The 2pπ level of NaHe¹²⁺ at R = 0.3 bohr

An electron in ℝ³ has H = −½Δ − 11/r_A − 2/r_B in atomic units, with A and B fixed 0.3 apart. In ξ = (r_A+r_B)/0.3 and η = (r_B−r_A)/0.3, 2pπ has axial angular momentum m = 1, no node in ξ and no node in η. We enclose the 2pπ eigenvalue E.

Bounds are rounded outwards (lower ones down, upper ones up). Gaps and percentages come from the printed numbers, unless stated otherwise.

At R = 0 the level is the 2p state of charge 13, at −169/8. At large R, 2pπ becomes A's n = 2 parabolic state with n₁ = 0, n₂ = 0, at −121/8.

With E = −(200/9)p², 2r_Ar_B(H−E) splits into
X = −∂(ξ²−1)∂ + 1/(ξ²−1) + p²(ξ²−1) − 3.9ξ on ξ > 1 and Y = −∂(1−η²)∂ + 1/(1−η²) + p²(1−η²) − 2.7η on |η| < 1.
Let α be X's lowest eigenvalue, and β Y's lowest. Both grow with p, and they cancel at the p of 2pπ. So any p and λ with α ≥ λ ≥ −β prove E ≥ −(200/9)p², and the reverse inequalities prove the reverse.

For a lower bound take p = 0.943 and λ = −2.3, and put ν = 3.9/2p = 1950/943 and x = 1.886(ξ−1). Expand in Laguerre functions, f = √x e^(−x/2) Σ cₖLₖ⁽¹⁾(x), whose squared norms go as the binomials C(k+1,1). X is the diagonal 3.772(k+1) − ν(ν−1) − 3.9, plus D†D with D = x d/dx + x/2 − 1007/943, minus 0.943/(x+3.772). D†D is a sum of squares that link neighbouring k. The last term is −1/4 plus more squares, since f²x/(x+3.772) is the minimum of (f−d)² + xd²/3.772 over a second series d with coefficients dₖ. Dropping the squares that reach k ≥ 2 can only lower X + 2.3. It leaves a diagonal tail ≥ 7.25 and this form, exact in the proof and rounded here:
−0.2862c₀² + 6.972c₁² + (0.5679c₀ + 2c₁)² + 0.25(c₀ − d₀)² + 0.5(c₁ − d₁)² + 0.1326(d₀ − d₁)².
Gaussian elimination, here and below on the exact form, gives the pivots 0.383 (d₀), 0.123 (c₀), 0.526 (d₁), 0.803 (c₁). Each negative one counts an eigenvalue under λ, and with no negative pivot, α ≥ −2.3.

On series Σ (2l+1)uₗPₗ⁽¹⁾(η) of associated Legendre functions, Y − 2.3 has the form Σ C(l+1,2)[(2l+1)(l²+l−5)uₗ² + 2.7(l+2)(uₗ−uₗ₊₁)² + 0.889249(l+2)(l+3)(uₗ−uₗ₊₂)²/(2l+3)]. Dropping the squares that reach l ≥ 5 leaves a tail ≥ 25 and this symmetric 4×4 band matrix:
l | diagonal | to l+1 | to l+2 | pivot
1 | 1.234 | −8.1 | −2.134 | 1.23
2 | 63.12 | −32.4 | −7.622 | 9.96
3 | 409.5 | −81 | – | 190
4 | 1439 | – | – | 1361
With no negative pivot, β ≥ 2.3 and E ≥ −(200/9)(0.943)² ≥ −19.77.

For an upper bound keep every square, but set the coefficients with k ≥ 2 or l ≥ 5 to zero, which can only raise α and β. At p = 0.935, λ = −2.35 and ν = 390/187, X + 2.35 gives
−0.3240c₀² + 6.832c₁² + (0.5856c₀ + 2c₁)² + 2(−0.4144c₁)² + 0.25(c₀ − d₀)² + 0.5(c₁ − d₁)² + 0.1337(d₀ − d₁)² + 0.4011d₁²,
which is about −0.26 at (d₀, c₀, d₁, c₁) = (5, 8, 0, −1), so α < −2.35. Y − 2.35 gives Σ C(l+1,2)[(2l+1)(l²+l−5.05)uₗ² + 2.7(l+2)(uₗ−uₗ₊₁)² + 0.874225(l+2)(l+3)(uₗ−uₗ₊₂)²/(2l+3)], which is about −0.28 at (u₁, u₂, u₃, u₄) = (8, 1, 0, 0). So β < 2.35 and E < −19.42.

Keeping N Laguerre and L Legendre terms, and tuning p, gives these bounds on E. The spreads are the distances between the two bounds on α, and on β, at the true p.
N | L | α spread | β spread | lower | upper | gap/(−E) | time
0 | 0 | – | – | −41.5 | none | – | 6 ms
2 | 2 | 0.004 | 1 | −24.4 | −19.4 | 26% | 7 ms
2 | 4 | 0.004 | 0.002 | −19.624 | −19.600 | 0.12% | 7 ms
3 | 6 | 0.0002 | 2×10⁻⁷ | −19.60724 | −19.60630 | 0.0048% | 9 ms
4 | 6 | 2×10⁻⁵ | 2×10⁻⁷ | −19.606696 | −19.606602 | 0.00048% | 8 ms
5 | 6 | 3×10⁻⁶ | 2×10⁻⁷ | −19.606646 | −19.606631 | 7.7×10⁻⁵% | 9 ms
6 | 6 | 6×10⁻⁷ | 2×10⁻⁷ | −19.6066389 | −19.6066358 | 1.6×10⁻⁵% | 8 ms
8 | 8 | 2×10⁻⁸ | <10⁻¹¹ | −19.606636722 | −19.606636626 | 4.9×10⁻⁷% | 10 ms
The first row, with no squares, solves 4p + 1.95/p − 3.8025/p² = 4.85. With long cuts but one whole group of squares omitted, the bound is −31.1 without 2.7(1−η) (59% too low), −23.0 without p²(1−η²) (17% too low), −20.39 without D†D (4.0% too low) and −19.96 without the differences of the dₖ (1.8% too low).

Uncertified, the eigenfunctions of X and Y for 2pπ have ⟨ξ⟩ = 2.285, ⟨ξ²⟩ = 5.979, ⟨η⟩ = 0.267 and ⟨η²⟩ = 0.244. So ⟨1/r_A⟩ = (20/3)(2.285 + 0.267)/(5.979 − 0.244) = 2.97, ⟨1/r_B⟩ = (20/3)(2.285 − 0.267)/(5.979 − 0.244) = 2.35. Their unrounded values give ⟨−½Δ⟩ = 17.7 and, by the virial theorem, dE/dR = 6.3.

Changing B's charge at R = 0.3, cuts that reach a gap of 0.01% before rounding give:
Z_B | p | N | L | E
0 | 0.83 | 3 | 5 | [−15.126, −15.124]
0.5 | 0.85 | 3 | 5 | [−16.207, −16.205]
1 | 0.88 | 3 | 5 | [−17.315, −17.312]
1.5 | 0.91 | 3 | 5 | [−18.448, −18.446]
2 | 0.94 | 3 | 5 | [−19.608, −19.606]
2.5 | 0.97 | 3 | 5 | [−20.794, −20.792]
3 | 1.0 | 3 | 5 | [−22.007, −22.005]
The lowest m = 1 level is concave in Z_B, with slope −⟨1/r_B⟩, so the chords beside 2 prove 2.31 ≤ ⟨1/r_B⟩ ≤ 2.38.